Bounds on the magnetization curve of the spin-1 Heisenberg antiferromagnet on the deltoidal trihexagonal lattice with centred squares, J = (1, 1/2, 1/2, 1/2, 1)

Spins 1 sit on the infinite deltoidal trihexagonal lattice with centred squares. Its 2D cell has twelve sites (A, B1 to B3, C1, C2, D1 to D6), and B1(−1,1) is B1 shifted by (−1,1) cells. Each cell's 36 bonds form five symmetry classes:
class 1, J₁ = 1: A–B1, A–B1(−1,1), A–B2, A–B2(0,1), A–B3, A–B3(−1,0) (making a connected net)
class 2, J₂ = 1/2: B1–C1, B1–C2, B2–C1, B2–C2(−1,0), B3–C1(0,1), B3–C2 (making a connected net)
class 3, J₃ = 1/2: B1–D1, B1–D2, B1–D3, B1–D5, B2–D1, B2–D2(−1,0), B2–D4(−1,0), B2–D6(0,−1), B3–D3(0,1), B3–D4, B3–D5, B3–D6 (spokes, making a connected net)
class 4, J₄ = 1/2: C1–D1, C1–D3, C1–D6(0,−1), C2–D2, C2–D4, C2–D5 (spokes, making three-arm stars)
class 5, J₅ = 1: A–D1, A–D2(−1,1), A–D3(−1,1), A–D4(−1,0), A–D5, A–D6 (spokes, making six-arm stars)
H = Σ J Sᵢ·Sⱼ − h Σ Sᶻᵢ counts each bond once, with ħ = 1. Bound the ground-state energy per site e at every h ≥ 0, and the field h* at which all spins become polarized.

Decimal bounds and ranges are rounded outwards (lower ends down, upper ends up), the cone's coefficient of sin²θ up and its highest h down. Gaps and the trial energy's size come from the rounded bounds.

Let c₁, c₂, c₃, c₄, c₅ be the mean of ⟨S·S⟩ over each class, and m that of ⟨Sᶻ⟩, which by site letter is m = (1/12)m(A) + (1/4)m(B) + (1/6)m(C) + (1/2)m(D). Then e = (1/2)c₁ + (1/4)c₂ + (1/2)c₃ + (1/4)c₄ + (1/2)c₅ − hm. A piece with total spin T has Tᶻ ≤ T, so any rising line under its levels, plotted against T, is an operator inequality in Tᶻ. Averaged over the piece's symmetry copies, it holds for these means in any state. S₁, S₂, … are a piece's spins as listed, and a sum of spins shares its letter with its quantum number.

The bond A–B1 has levels −2, −1, 1 at T = 0, 1, 2, so c₁ ≥ max[−2, m(A) + m(B) − 2, 2m(A) + 2m(B) − 3].
The bond B1–C1 likewise gives c₂ ≥ max[−2, m(B) + m(C) − 2, 2m(B) + 2m(C) − 3].
The bond B1–D1 likewise gives c₃ ≥ max[−2, m(B) + m(D) − 2, 2m(B) + 2m(D) − 3].
The bond C1–D1 likewise gives c₄ ≥ max[−2, m(C) + m(D) − 2, 2m(C) + 2m(D) − 3].
The bond A–D1 likewise gives c₅ ≥ max[−2, m(A) + m(D) − 2, 2m(A) + 2m(D) − 3].
(a) On the bow tie {A, B1, D5, B2, D1}, K = S₂+S₃, L = S₄+S₅, M = K+L and T = S₁+M give S₁·M + S₄·S₅ + S₂·S₃ = (1/2)T(T+1) − (1/2)M(M+1) + (1/2)L(L+1) + (1/2)K(K+1) − 5. Its lowest level for each T is −5, −5, −4, −3, 1, 6 at T = 0, 1, 2, 3, 4, 5, and Tᶻ averages to m(A) + 2m(B) + 2m(D). So
  2c₁ + 2c₃ + 2c₅ ≥ max[−5, m(A) + 2m(B) + 2m(D) − 6, 4m(A) + 8m(B) + 8m(D) − 15, 5m(A) + 10m(B) + 10m(D) − 19].
(b) On the three-arm star {C1, D1, D3, D6(0,−1)}, K = S₂+S₃+S₄ and T = S₁+K give S₁·K = (1/2)T(T+1) − (1/2)K(K+1) − 1. Its lowest level for each T is −2, −3, −4, −1, 3 at T = 0, 1, 2, 3, 4, and Tᶻ averages to m(C) + 3m(D). So
  3c₄ ≥ max[−4, 3m(C) + 9m(D) − 10, 4m(C) + 12m(D) − 13].

Minimizing e under these, with c₁ ≤ 1, c₂ ≤ 1, c₃ ≤ 1, c₄ ≤ 1, c₅ ≤ 1, |m(A)| ≤ 1, |m(B)| ≤ 1, |m(C)| ≤ 1 and |m(D)| ≤ 1, gives a broken line:
h | optimal c₁, c₂, c₃, c₄, c₅ | optimal m(A), m(B), m(C), m(D) | e ≥
0 to 12/5 | 1/2, −2, −1, −4/3, −2 | −1, 1/4, −1/4, 3/4 | −25/12 − (5/16)h
12/5 to 3 | 1/2, −2, −1, −1/3, −2 | −1, 0, 0, 1 | −11/6 − (5/12)h
3 to 4 | −1/2, −1, 1, −1/3, −2 | −1, 1, 0, 1 | −13/12 − (2/3)h
4 to 5 | −7/6, −1, −2/3, 7/9, 1/3 | 2/3, 1/6, 5/6, 1 | −29/36 − (53/72)h
5 to 6 | −7/6, −2/3, −2/3, 1, 1/3 | 2/3, 1/6, 1, 1 | −2/3 − (55/72)h
6 to 12 | −1/2, 1, 1, 1, −2 | −1, 1, 1, 1 | −1/4 − (5/6)h
12 to 15 | 1/2, 1, 1, 1, −1 | 0, 1, 1, 1 | 3/4 − (11/12)h
above 15 | 1, 1, 1, 1, 1 | 1, 1, 1, 1 | 2 − h
As e is concave in h, and its slope is at least −1, only the corners need proof, each by a positive combination of the inequalities. For example:
  h = 0: e = (1/4)c₂ + (1/2)(c₁ + c₃ + c₅) + (1/4)c₄ ≥ −1/2 − 5/4 − 1/3 = −25/12
  h = 5: e = (13/18)(−m(D)) + (1/36)(c₁ − m(A) − m(B)) + (1/4)(c₂ − 2m(B) − 2m(C)) + (1/36)(c₃ − 2m(B) − 2m(D)) + (1/36)(c₅ − 2m(A) − 2m(D)) + (11/54)(2c₁ + 2c₃ + 2c₅ − m(A) − 2m(B) − 2m(D)) + (7/108)(c₁ + c₃ + c₅ − 2m(A) − 4m(B) − 4m(D)) + (1/12)(3c₄ − 4m(C) − 12m(D)) ≥ −13/18 − 1/18 − 3/4 − 1/12 − 1/12 − 11/9 − 35/72 − 13/12 = −323/72
  h = 15: e = (3/4)(−m(B)) + (3/2)(−m(C)) + (9/2)(−m(D)) + (1/4)(c₂ − 2m(B) − 2m(C)) + (1/4)(c₄ − 2m(C) − 2m(D)) + (1/4)(2c₁ + 2c₃ + 2c₅ − 5m(A) − 10m(B) − 10m(D)) ≥ −3/4 − 3/2 − 9/2 − 3/4 − 3/4 − 19/4 = −13

Trial states give upper bounds. In the cone state the spins have azimuth 0° at A, 135° at B1, 135° at B2, 135° at B3, 0° at C1, 0° at C2, 225° at D1, 225° at D2, 225° at D3, 225° at D4, 225° at D5, 225° at D6 in every cell, and one polar angle θ. So e ≤ −1.0606 sin²θ + 2 cos²θ − h cos θ, which is least at cos θ ≈ 0.1634 h, up to 1.
State 1 has A and C1 down and the rest up: c₁ = −1, c₂ = 0, c₃ = 1, c₄ = 0, c₅ = −1 and m = 2/3, so e ≤ −1/2 − (2/3)h.
State 2 has A down and the rest up: c₁ = −1, c₂ = 1, c₃ = 1, c₄ = 1, c₅ = −1 and m = 5/6, so e ≤ −(5/6)h.
State 3 has all spins up: c₁ = 1, c₂ = 1, c₃ = 1, c₄ = 1, c₅ = 1 and m = 1, so e ≤ 2 − h.

The pieces are added one at a time below. Gaps are relative to 1.060, the size of the trial energy at h = 0. The last column is what the inequalities allow once e is at most the trial energy, before that is rounded.
h | e ≥ from bonds | with (a) | with (b) | e ≤ | gap | m over its saturated value
0 | −4.000 | −2.250 | −2.084 | −1.060 (cone) | 97% | ≤ 0.68
2.5 | −4.292 | −3.042 | −2.875 | −2.166 (state 1) | 67% | 0.03 to 0.86
5 | −5.417 | −4.584 | −4.487 | −4.166 (state 2) | 30% | 0.54 to 0.87
7.5 | −7.250 | −6.500 | −6.500 | −6.250 (state 2) | 24% | 0.71 to 0.89
10 | −9.334 | −8.584 | −8.584 | −8.333 (state 2) | 24% | 0.77 to 0.94
12.5 | −11.459 | −10.709 | −10.709 | −10.500 (state 3) | 20% | 0.80 to 1.00

Above h = 15 the lower bound equals the polarized state's energy, so h* ≤ 15. The cone is lower than that state up to h = 6.121. Small tilts εu, with u = 9, −2, −2, −2, 0, 0, −1, −1, −1, −1, −1, −1 on A, B1, B2, B3, C1, C2, D1, D2, D3, D4, D5, D6, do better. As Σ(uᵢ − uⱼ)² is 726, 24, 12, 6 and 600 by class, they change a cell's energy by ε²/2 times hΣSᵢuᵢ² − ΣJSᵢSⱼ(uᵢ − uⱼ)² = 99h − 1347, which is negative for h < 449/33. So 13.606 ≤ h* ≤ 15.000.